Is there a complete gap above band 7 of a hexagonal lattice with plane group p3m1?

An atom in the infinite continuum has H = −∇² + V with

V = −[cos x + cos y + cos(x − y)] + 0.6 [sin 2x − sin 2y − sin(2x − 2y)].

The coordinates are the phases bᵢ·r of the cell's reciprocal basis, so ∇² = ∂x² + ∂x∂y + ∂y², with energies in units of ħ²b₁²/2m. Reciprocal vectors G = (h, j) have integer entries, and |G|² = h² + hj + j². Bound Δ = min E₈(k) − max E₇(k), over the whole Brillouin zone of the primitive cell.

Bounds are rounded outwards (lower ones down, upper ones up), and squared distances are rounded up. Percentages and bounds on Δ come from the printed numbers, unless marked “before rounding” or “by slope”.

Term by term V ≥ −(1×3 + 0.6×3) = −4.8, and subdividing the cell proves V ≥ v = −3.01. Treated as separate oscillators (uncertified), the wells give Δ ≈ 1.7.

well at (in units of π) | per primitive cell | V | curvatures κ | quanta √(2κ) | lowest level
(0, 0) | 1 | −3.00 | 1.50, 1.50 | 1.73, 1.73 | −1.27
(2/3, 4/3) | 1 | −0.06 | 2.37, 2.37 | 2.18, 2.18 | 2.12

Symmetry and time reversal leave 1/12 of the zone, a triangle with corners Γ = (0, 0), M = (1/2, 0) and K = (1/3, 1/3), where |k|² ≤ 1/3. Plane waves up to a cutoff give upper bounds. On the rest H(k) ≥ d(G) = (|G| − |k|max)² − 3.01. If every d exceeds 2.7, subtracting Σ V|G⟩⟨G|V/(d − 2.7) over them (Schur) gives a lower matrix, whose levels below 2.7 are lower bounds at every k. Where a coarse search puts the edges, the two matrices give:

G² up to | waves | least d | E₇ at K | E₈ at M
3 | 13 | (√4 − 0.577)² − 3.01 ≈ −1.0 | ≤ 2.139, no lower bound | ≤ 2.089, no lower bound
4 | 19 | (√7 − 0.577)² − 3.01 ≈ 1.3 | ≤ 1.970, no lower bound | ≤ 2.039, no lower bound
13 | 55 | (√16 − 0.577)² − 3.01 ≈ 8.7 | [1.7867, 1.7916] | [1.8952, 1.8970]
27 | 97 | (√28 − 0.577)² − 3.01 ≈ 19.2 | [1.788688, 1.788745] | [1.895999, 1.896017]
49 | 187 | (√52 − 0.577)² − 3.01 ≈ 41.0 | [1.788700, 1.788701] | [1.896003, 1.896004]

With 187 waves, the symmetry points and corners show that Δ ≤ 1.897 − 1.788 = 0.109:

k | levels for V = 0 | lower bands, roughly | E₇ | E₈
Γ | 0, 1 (×6), 3 (×6) | −1.46, −0.18, −0.18, 0.69, 1.24, 1.24 | [1.595, 1.596] | [2.573, 2.574]
M | 1/4 (×2), 3/4 (×2), 7/4 (×4) | −1.46, −0.24, −0.19, 0.88, 1.21, 1.48 | [1.551, 1.552] | [1.896, 1.897]
K | 1/3 (×3), 4/3 (×3), 7/3 (×6) | −1.46, −0.24, −0.20, 0.97, 1.15, 1.34 | [1.788, 1.789] | [1.978, 1.979]

In between, use that H(k) − |k|² is affine in k. Cut the domain into six cells and freeze the seven lowest states of each centre. Their top Ritz value is at least E₇ and convex in k, so the corners prove E₇ ≤ 1.859:

corners | top Ritz value there
Γ, M, (1/6, 1/6) | 1.831, 1.826, 1.698
(1/6, 1/6), (1/3, 1/12), (1/4, 1/4) | 1.700, 1.643, 1.683
(1/4, 1/4), (1/3, 1/12), (1/3, 5/24) | 1.684, 1.636, 1.696
(1/4, 1/4), (1/3, 5/24), K | 1.683, 1.699, 1.845
(1/3, 1/12), (5/12, 1/6), K | 1.644, 1.693, 1.859
(1/3, 1/12), M, (5/12, 1/6) | 1.644, 1.560, 1.689

For E₈, cut the domain afresh, and in each cell add to the lower matrix a large multiple of the projector on the centre's seven lowest states. That has rank seven, so the least eigenvalue μ is still at most E₈. For any point c, μ − |k − c|² is concave in k, so its least value at the corners bounds the whole cell. With rounded entries this gives E₈ ≥ 1.836:

corners | μ there | c | squared distance to c | least difference
Γ, (1/4, 0), (1/6, 1/6) | 2.495, 2.189, 2.065 | (1/6, 1/6) | 0.084, 0.021, 0 | 2.065
(1/6, 1/6), (1/3, 1/12), K | 2.069, 1.976, 1.898 | K | 0.084, 0.063, 0 | 1.898
(1/4, 0), (1/3, 1/12), (1/6, 1/6) | 2.178, 1.990, 2.117 | (1/3, 1/12) | 0.021, 0, 0.021 | 1.990
(1/4, 0), (3/8, 0), (1/3, 1/12) | 2.184, 1.987, 1.990 | (0.37, 0.02) | 0.018, 0.001, 0.004 | 1.986
(1/3, 1/12), M, K | 1.967, 1.843, 1.883 | (0.46, 0.09) | 0.017, 0.007, 0.045 | 1.836
(3/8, 0), M, (1/3, 1/12) | 1.984, 1.859, 1.987 | M | 0.016, 0, 0.021 | 1.859

Conversely, E₇ ≥ 1.78870077 at K and E₈ ≤ 1.89600339 at M, so Δ ≤ 0.10730262. The slack is the distance to that, as a share of its size. Now bisect the worst cell repeatedly, each half keeping its parent's bound if that is better. Here the corner values and distances aren't rounded. For comparison, the last column uses only that √(E + 3.01) has slope at most 1 in k, with at least as many cells.

cells | max E₇ ≤ | min E₈ ≥ | Δ ≥ | slack | time | Δ ≥, by slope
1 + 1 | 2.166 | 1.769 | −0.397 | 470% | 85 ms | −2.642
6 + 6 | 1.859 | 1.837 | −0.022 | 121% | 0.6 s | −1.094
24 + 24 | 1.78906 | 1.89582 | 0.10676 | 0.51% | 2.5 s | −0.342
100 + 100 | 1.78870079 | 1.89600337 | 0.10730258 | 3.7×10⁻⁵% | 11 s | −0.022

So 0.10730258 ≤ Δ ≤ 0.10730262, and the gap is complete. Before rounding, the cutoff's uncertainty in the two levels behind the upper bound makes up 72% of this interval. Discarding the cells whose bounds rule them out puts the maximum within 0.000036 of K and the minimum within 0.00015 of M, up to symmetry, so the gap is indirect. The oscillator estimate is about 16 times the gap.

The same proof at other depths gives:

V scaled by | max E₇ | min E₈ | Δ
0.25 | [2.165, 2.166] | [1.803, 1.804] | [−0.363, −0.361]
0.5 | [2.059, 2.061] | [1.824, 1.825] | [−0.237, −0.234]
0.75 | [1.961, 1.962] | [1.852, 1.853] | [−0.110, −0.108]
1 | [1.78870077, 1.78870079] | [1.89600337, 1.89600339] | [0.10730258, 0.10730262]

The gap opens between 0.75 and 1 times this depth.